Lowest level of a polyomino of 18 squares with free and attractive walls

· A B C D ·
· E F G H I
· J K L M N
O P Q R · ·

In the union of these 18 unit squares, a particle has the energy ∫|∇ψ|² + ∮αψ², so that ∂ψ/∂n + αψ = 0 on the boundary. Here α = −1 along the right of IN; and α = 0 (free, or Neumann) on every other wall. Bound the lowest eigenvalue λ, in the continuum. Also bound s = ∫ψ² over the wall with α = −1, for the normalized ground state.

Bounds are rounded outwards (lower ones down, upper ones up). Gaps and the bounds on s come from the printed numbers.

A constant ψ gives λ ≤ (−1×2)/18 = −1/9. Along a straight run of squares, the energy per unit probability is at least the lowest level of an interval with the same length and end coefficients.

direction | runs | length | α at the ends | level ≥
along x | ABCD, OPQR | 4 | 0, 0 | 0
along x | EFGHI, JKLMN | 5 | −1, 0 | −1.0002
along y | AEJP, BFKQ, CGLR | 4 | 0, 0 | 0
along y | DHM | 3 | 0, 0 | 0
along y | IN | 2 | 0, 0 | 0
along y | O | 1 | 0, 0 | 0

No square's two runs are cheaper than E's, so slicing gives λ ≥ −1.0002.

From above, try a piecewise bilinear ψ with these corner values:

 ·  0  0  1  2  2  ·
 ·  0  0  1  2  5 19
 ·  0  0  1  2  7 20
 0  0  0  1  2  7 20
 0  0  0  1  1  ·  ·

Summed over A to R, ∫|∇ψ|² = (0 + 6 + 6 + 36 + 0 + 6 + 6 + 106 + 1108 + 0 + 6 + 6 + 150 + 1014 + 0 + 0 + 6 + 4)/6 = 410 and ∫ψ² = (0 + 12 + 84 + 288 + 0 + 12 + 84 + 628 + 6406 + 0 + 12 + 84 + 804 + 7068 + 0 + 0 + 12 + 58)/36 = 432. The integral of ψ² is 2341/3 where α = −1. So λ ≤ −1111/1296 ≤ −0.8572.

Hersch's method gives each shared edge its own number p, and adds p∫ψ² over that edge to the energy on one side and −p∫ψ² on the other, which changes nothing in total. Each square then separates into intervals with these Robin coefficients at their ends (α at walls), and λ is at least the lowest square's level. The table gives each interval's two coefficients and its ground state, with rounded constants and coordinates measured within the square, and adds up the exact levels, each rounded down.

square | x ends: ground state | y ends: ground state | level ≥
A | (0, −0.741): cosh(0.983x) | (0.011, 0): cos(0.105(1−y)) | −0.9654 + 0.0109 = −0.9545
B | (0.741, −0.884): cosh(0.914x + 1.1) | (−0.114, 0): cosh(0.344(1−y)) | −0.8359 − 0.1185 = −0.9544
C | (0.884, −0.825): sinh(0.811x + 1.6) | (−0.27, 0): cosh(0.544(1−y)) | −0.6579 − 0.2962 = −0.9541
D | (0.825, 0): cos(0.800(1−x)) | (−1.076, 0): cosh(1.26(1−y)) | 0.6407 − 1.5954 = −0.9547
E | (0, −0.775): cosh(1.01x) | (0.082, −0.011): cos(0.262y − 0.30) | −1.0228 + 0.0684 = −0.9544
F | (0.775, −1.044): cosh(1.08x + 0.90) | (0.112, 0.114): cos(0.471y − 0.23) | −1.1762 + 0.2218 = −0.9544
G | (1.044, −1): sinh(0.993x + 1.8) | (−0.187, 0.27): sin(0.178(1−y) + 0.58) | −0.9865 + 0.0316 = −0.9549
H | (1, −1.277): cosh(1.30x + 1.0) | (−0.03, 1.076): cos(0.861y + 0.035) | −1.6953 + 0.7414 = −0.9539
I | (1.277, −1): sinh(0.959x + 0.98) | (−0.034, 0): cosh(0.185(1−y)) | −0.9199 − 0.0344 = −0.9543
J | (0, −0.814): cosh(1.04x) | (0.245, −0.082): cos(0.368y − 0.59) | −1.0904 + 0.1354 = −0.9550
K | (0.814, −0.986): cosh(1.01x + 1.1) | (0.215, −0.112): cos(0.276y − 0.66) | −1.0300 + 0.0762 = −0.9538
L | (0.986, −1.372): cosh(1.40x + 0.87) | (1.081, 0.187): cos(1.01y − 0.82) | −1.9636 + 1.0109 = −0.9527
M | (1.372, −1.037): sinh(0.992x + 0.91) | (0, 0.03): cos(0.172y) | −0.9845 + 0.0297 = −0.9548
N | (1.037, −1): sinh(0.994x + 1.9) | (0, 0.034): cos(0.183y) | −0.9886 + 0.0336 = −0.9550
O | (0, −0.734): cosh(0.977x) | (0, 0): 1 | −0.9538
P | (0.734, −0.81): cosh(0.829x + 1.4) | (0, −0.245): cosh(0.516y) | −0.6873 − 0.2664 = −0.9537
Q | (0.81, −0.843): cosh(0.851x + 1.9) | (0, −0.215): cosh(0.481y) | −0.7235 − 0.2314 = −0.9549
R | (0.843, 0): cos(0.807(1−x)) | (0, −1.081): cosh(1.27y) | 0.6514 − 1.6059 = −0.9545

Hence λ ≥ −0.9550, set by J and N. Subdividing tightens this. Each row below uses the optimal p on its grid for the lower bound, and Rayleigh–Ritz with piecewise biquadratic functions for the upper one. Graded parts grow as 1:3:5:… from both ends.

parts per side | numbers p | functions | lower | upper | gap/(−upper) | time
1 | 26 | 93 | −0.9546 | −0.9408 | 1.5% | 10 ms
2 equal | 124 | 329 | −0.9501 | −0.9440 | 0.65% | 20 ms
4 graded | 536 | 1233 | −0.9469 | −0.9451 | 0.19% | 60 ms
8 graded | 2224 | 4769 | −0.94585 | −0.94540 | 0.048% | 0.2 s
16 graded | 9056 | 18753 | −0.94555 | −0.94543 | 0.013% | 1.0 s

If α = −1 is changed to β, the old ground state shows that the new level is at most −0.94543 + (β + 1)s.

β | lower | upper | hence
−1.5 | −2.2207 | −2.2204 | s ≤ 2.56
−1.1 | −1.1612 | −1.1609 | s ≤ 2.16
−0.9 | −0.75039 | −0.75019 | s ≥ 1.95
−0.5 | −0.19243 | −0.19232 | s ≥ 1.50

The best biquadratic trial state has s = 2.05.